Order of two Bloch levels at k = (1/2, 1/2, 0) in a body-centred tetragonal lattice with space group I4̄m2

A particle in the infinite continuum has H = −∇² + V, with

V = 0.2 C₁ − 0.1 C₂
C₁ = cos x cos z + cos y cos z
C₂ = cos x sin z − cos y sin z

The coordinates are the phases bᵢ·r of the conventional cell's reciprocal basis, so ∇² = ∂x² + ∂y² + 0.75∂z², with energies in units of ħ²b₁²/2m. Reciprocal vectors G = (h, j, l) have integer entries with h + j + l even, and |G|² = h² + j² + 0.75l².

At Bloch vector k = (1/2, 1/2, 0), sector A is even under (x, y, z) → (−x, −y, z) and (y, x, −z). Sector B is odd under (−x, −y, z) and (−y, −x, −z). Bound their lowest levels, E_A and E_B, and Δ = E_B − E_A.

Bounds are rounded outwards (lower ones down, upper ones up). Percentages and bounds on Δ come from the printed numbers.

Term by term V ≥ −(0.2×2 + 0.1×2) = −0.6, and subdividing the cell proves V ≥ v = −0.401.

Sector A has symmetrized waves of kinetic energy 0.5, 1.25, 2.5, …, of which eight are needed.

function | kinetic energy t | mean square
f₁ = cos(x/2 + y/2) | 0.5 | 1/2
f₂ = cos(x/2 − y/2) cos z | 1.25 | 1/4
f₃ = cos(3x/2 − y/2) + cos(x/2 − 3y/2) | 2.5 | 1
f₄ = cos(3x/2 + y/2) cos z + cos(x/2 + 3y/2) cos z | 3.25 | 1/2
f₅ = cos(3x/2 + y/2) sin z − cos(x/2 + 3y/2) sin z | 3.25 | 1/2
f₆ = cos(x/2 + y/2) cos 2z | 3.5 | 1/4
f₇ = cos(3x/2 − y/2) cos 2z + cos(x/2 − 3y/2) cos 2z | 5.5 | 1/2
f₈ = cos(3x/2 − y/2) sin 2z − cos(x/2 − 3y/2) sin 2z | 5.5 | 1/2

C₁f₁ = f₂ + (1/2) f₄
C₂f₁ = (1/2) f₅
Vf₁ = 0.2 f₂ + 0.1 f₄ − 0.05 f₅
C₁f₂ = (1/2) f₁ + (1/4) f₃ + (1/2) f₆ + (1/4) f₇
C₂f₂ = (1/4) f₈
Vf₂ = 0.1 f₁ + 0.05 f₃ + 0.1 f₆ + 0.05 f₇ − 0.025 f₈

So f₁ has energy θ = 0.5, and squared couplings (after normalization) w₂ = 0.2²/2 = 0.02, w₄ = 0.1² = 0.01 and w₅ = 0.05² = 0.0025. Orthogonal to f₁ and f₂, H ≥ t + v ≥ 2.5 − 0.401 = 2.099. So E = 0.4687 is a lower bound if the Schur complement of H − E on f₁ and f₂ is nonnegative. Each other function lowers that by at most the product of its couplings over t + v − E, which leaves 1/2 × [[a, b], [b, c]], with
a = 0.0313 − 0.0125/2.3803 ≥ 0.02604
c = 0.39065 − 0.005/1.6303 − 0.005/2.6303 − 0.003125/4.6303 ≥ 0.385
b = 0.1
As a > 0 and ac ≥ b², E_A ≥ 0.4687. From above, f₁ + u f₂ has energy (0.5 + 0.2 u + 0.625 u²)/(1 + 0.5 u²), and u = −0.26 gives E_A ≤ 0.4743.

Sector B starts at t = 0.5, 1.25, 2.5, …, of which eight are needed.

function | t | mean square
g₁ = sin(x/2 + y/2) | 0.5 | 1/2
g₂ = sin(x/2 − y/2) sin z | 1.25 | 1/4
g₃ = sin(3x/2 − y/2) − sin(x/2 − 3y/2) | 2.5 | 1
g₄ = sin(3x/2 + y/2) sin z − sin(x/2 + 3y/2) sin z | 3.25 | 1/2
g₅ = sin(3x/2 + y/2) cos z + sin(x/2 + 3y/2) cos z | 3.25 | 1/2
g₆ = sin(x/2 + y/2) cos 2z | 3.5 | 1/4
g₇ = sin(3x/2 − y/2) sin 2z + sin(x/2 − 3y/2) sin 2z | 5.5 | 1/2
g₈ = sin(3x/2 − y/2) cos 2z − sin(x/2 − 3y/2) cos 2z | 5.5 | 1/2

C₁g₁ = (1/2) g₅
C₂g₁ = −g₂ + (1/2) g₄
Vg₁ = 0.1 g₂ − 0.05 g₄ + 0.1 g₅
C₁g₂ = (1/4) g₇
C₂g₂ = −(1/2) g₁ + (1/4) g₃ + (1/2) g₆ − (1/4) g₈
Vg₂ = 0.05 g₁ − 0.025 g₃ − 0.05 g₆ + 0.05 g₇ + 0.025 g₈

Here θ = 0.5, and w₂ = 0.1²/2 = 0.005, w₄ = 0.05² = 0.0025 and w₅ = 0.1² = 0.01. Keeping g₁ and g₂, with E = 0.4881 below 2.5 − 0.401:
a = 0.0119 − 0.0125/2.3609 ≥ 0.0066
c = 0.38095 − 0.00125/1.6109 − 0.00125/2.6109 − 0.003125/4.6109 ≥ 0.37901
b = 0.05
As a > 0 and ac ≥ b², E_B ≥ 0.4881. From above, g₁ + u g₂ has energy (0.5 + 0.1 u + 0.625 u²)/(1 + 0.5 u²), and u = −0.13 gives E_B ≤ 0.4934.

So far 0.0138 ≤ Δ ≤ 0.0247, which already puts A lower. Now let P project on a sector's n functions of least kinetic energy, listed above or not. Ritz's upper bound ignores the rest. Schur's lower bound keeps the couplings to them, but lowers V to −0.401 among them. Aronszajn's lowers W = V + 0.401 ≥ 0 to WP(PWP)⁻¹PW, and also bounds the second level, which Temple's inequality needs.

sector | n | Ritz (upper) | Schur | Aronszajn | Temple | (upper − best lower)/splitting | time
A | 1 | 0.500 | 0.445 | 0.451 | 0.426 | 253% | 5 ms
A | 3 | 0.4741 | 0.4687 | 0.4688 | 0.4579 | 27% | 6 ms
A | 7 | 0.469543 | 0.469480 | 0.469481 | 0.469174 | 0.32% | 6 ms
A | 16 | 0.46948622 | 0.46948556 | 0.46948557 | 0.46947913 | 0.0034% | 6 ms
A | 36 | 0.46948560 | 0.46948559 | 0.46948559 | 0.46948559 | 5.2×10⁻⁵% | 8 ms
B | 1 | 0.500 | 0.481 | 0.481 | 0.453 | 98% | 4 ms
B | 3 | 0.4934 | 0.4881 | 0.4882 | 0.4769 | 27% | 4 ms
B | 7 | 0.488896 | 0.488875 | 0.488875 | 0.488766 | 0.11% | 5 ms
B | 16 | 0.48887761 | 0.48887701 | 0.48887701 | 0.48887087 | 0.0031% | 5 ms
B | 36 | 0.48887704 | 0.48887703 | 0.48887703 | 0.48887703 | 5.2×10⁻⁵% | 8 ms

Hence 0.01939143 ≤ Δ ≤ 0.01939145, and A is lower. Among all the levels at this k (uncertified), E_A is band 1 and E_B is band 2.

First-order perturbation theory gives Δ = 0, missing the splitting. Second order gives 0.5 − 0.02/0.75 − 0.0125/2.75 ≈ 0.468788 for A, which is provably too low, by about 3.6% of |Δ|. For B it gives 0.5 − 0.005/0.75 − 0.0125/2.75 ≈ 0.488788, which is provably too low, by about 0.46% of |Δ|.

Against E_B ≈ 0.48887704, at n = 7 the Ritz value, 0.48889542, is 0.00001838 too high and the Schur bound, 0.48887553, is 0.00000151 too low. The omitted part of the state has mean kinetic energy 5.8 and mean potential −0.004 (uncertified), where the bound assumes −0.401. Giving every omitted function the least of their kinetic energies, 5.25, makes the Schur bound 0.48887272, which multiplies its error by 2.9. Using the floor −0.6 instead makes the Schur bound 0.48887468, which multiplies its error by 1.6.